Proving the ground-state spin of a seven-site cluster with 13 bonds as the repulsion varies

The seven sites have one orbital each, and the 13 bonds are 1–2–3–4–5–6, 1–4, 1–5, 1–6, 1–7, 2–5, 3–6, 3–7 and 5–7. The Hamiltonian is H = −t Σ hᵢⱼ + U Σ nᵢ↑nᵢ↓, where hᵢⱼ = Σσ (c†ᵢσ cⱼσ + h.c.) hops along a bond. Here t = 1, so energies are in units of t.

E(S) is the finite model's lowest energy with seven electrons and total spin S. Which spin is lowest at each point of 2 ≤ U ≤ 6?

Lower bounds are rounded down, intervals where the spin is proved are rounded inwards, and those that contain a crossing outwards. Percentages come from the printed intervals.

The one-electron levels are −3.848, −0.327, 0 (three times), 1 and 3.176, so seven free electrons leave an open shell, with three in the three orbitals at 0. Values on a grid prove nothing in between, but each E is a minimum of functions linear in U, and so is concave. It therefore lies above the chord through any two lower bounds, between their points, and below the straight line ⟨H(U)⟩ of any one trial state, whose slope is that state's number of doubly occupied sites. The lower bounds below come from verified Cholesky factorizations (the numbers of multiplets are 784 for S = 1/2 and 392 for S = 3/2; 1.2 s in all), and the lines from the lowest state at each point, rounded upwards.

U | E(1/2) ≥ | line above E(1/2) | E(3/2) ≥ | line above E(3/2) | other spins ≥
2 | −5.7424 | −7.854 + 1.0559U | −6.0185 | −8.0569 + 1.0193U | −5.3795
3.2 | −4.8154 | −6.5116 + 0.5301U | −4.9145 | −7.5348 + 0.8189U | −4.4920
3.6 | −4.6099 | −6.4014 + 0.4977U | −4.6004 | −7.3061 + 0.7517U | −4.2180
4 | −4.4170 | −6.2861 + 0.4673U | −4.3129 | −7.0587 + 0.6865U | −3.9564
6 | −3.6139 | −5.6716 + 0.343U | −3.3663 | −5.6324 + 0.3778U | −2.8568

The lines above E(1/2) from U = 4 and 6 meet at U ≈ 4.94368, at a height of −3.9759. The nearest rival chord, under E(3/2), is at −3.8663 there and clears both ends too, so S = 1/2 on that whole interval. Between U = 3.2 and 3.6, the chord under E(1/2) minus the line −7.5348 + 0.8189U above E(3/2) goes from 0.09892 to −0.02314, which gives S = 3/2 from 3.2 up to 3.524. Between U = 3.6 and 3.2, the chord under E(3/2) minus the line −6.4014 + 0.4977U above E(1/2) goes from 0.00928 to −0.10574, which gives S = 1/2 from 3.6 down to 3.568. The points were chosen one at a time, each near the middle of a long stretch that was still open. Using every interval's chords and the lines from its two ends, they decide this much:

point added | proved | share of the range left open
2 and 6 | S = 3/2 on (2, 2.56); S = 1/2 on (5.23, 6) | 67%
4 | S = 3/2 on (2, 2.77); S = 1/2 on (3.74, 6) | 24%
3.2 | S = 3/2 on (2, 3.5); S = 1/2 on (3.64, 6) | 3.5%
3.6 | S = 3/2 on (2, 3.558); S = 1/2 on (3.568, 6) | 0.25%

The quartet and the doublet cross somewhere in 3.558 ≤ U ≤ 3.568. At U = 3.6 their lines' slopes are 0.7517 and 0.4977, so raising U favours the doublet.